Bound states of a network with three attractive vertices and one lead

The wires are CE, DK, FG, FL, GI, GJ, JL, KM of length 1; AB, BC, CD, EF, EH, HK, MN of length 2. A half-infinite lead starts at K. A continuous ψ has the energy ∫ψ′² + Σαψ(vertex)², with α = −1/2 at D, H and I; α = 0 at C, F and K; α = 1 at A, B, E, J and L; α = 2 at G and N; α = 3 at M. Count the levels λ = −κ² below the continuum, and bound them.

Bounds on λ and κ are rounded outwards (lower ones down, upper ones up).

For given vertex values, named after the vertices, the least energy is approached with ψ linear on the wires and nearly constant on the leads:

3A²/2 + 2B² + 2C² + D² + 3E² + 5F²/2 + 5G² + H²/2 + I²/2 + 3J² + 5K²/2 + 3L² + 9M²/2 + 5N²/2 − AB − BC − CD − 2CE − 2DK − EF − EH − 2FG − 2FL − 2GI − 2GJ − HK − 2JL − 2KM − MN
= (3/2)(A − B/3)² + (11/6)(B − 3C/11)² + (1/2)(I − 2G)² + (5/2)(N − M/5)² + (22/5)(M − 5K/22)² + (41/22)(C − 11D/41 − 22E/41)² + (71/82)(D − 22E/71 − 82K/71)² + 3(G − F/3 − J/3)² + (1/2)(H − E − K)² + (965/1562)(K − 253E/193)² + (158/193)(E − 193F/316)² + (3529/1896)(F − 632J/3529 − 1896L/3529)² + (9200/3529)(J − 4161L/9200)² + (17751/9200)L².

No square is negative, so nothing lies below zero.

Cutting every wire at its midpoint lowers all levels, and forcing ψ = 0 at a vertex's neighbours raises the lowest. Either way, each attractive vertex is left at the centre of a star, whose κ solves one equation.

vertex | cut star | pinned star
D | κ[tanh(κ/2) + tanh(κ)] = 1/2, κ ≤ 0.602 | unbound: Σ1/ℓ = 3/2 ≥ 1/2
H | κ[2 tanh(κ)] = 1/2, κ ≤ 0.522 | unbound: Σ1/ℓ = 1 ≥ 1/2
I | κ[tanh(κ/2)] = 1/2, κ ≤ 1.044 | unbound: Σ1/ℓ = 1 ≥ 1/2

So the stars only exclude levels below −1.09.

With R the inverse of the zero-energy form's matrix, changing one α by −1/Rᵥᵥ makes that form singular, and a level passes through zero.

vertex | α | Rᵥᵥ | the count becomes
A | 1 | 0.7467 | 1 for α < about −0.339
B | 1 | 0.7206 | 1 for α < about −0.388
C | 0 | 2.354 | 1 for α < about −0.425
D | −1/2 | 8.305 | 1 for α < about −0.620
E | 1 | 1.5004 | 1 for α < about 0.334
F | 0 | 0.7477 | 1 for α < about −1.34
G | 2 | 0.51828 | 1 for α < about 0.0705
H | −1/2 | 11.63 | 1 for α < about −0.586
I | −1/2 | 4.073 | 1 for α < about −0.746
J | 1 | 0.4896 | 1 for α < about −1.04
K | 0 | 4.197 | 1 for α < about −0.238
L | 1 | 0.5183 | 1 for α < about −0.929
M | 3 | 0.4441 | 1 for α < about 0.748
N | 2 | 0.41776 | 1 for α < about −0.394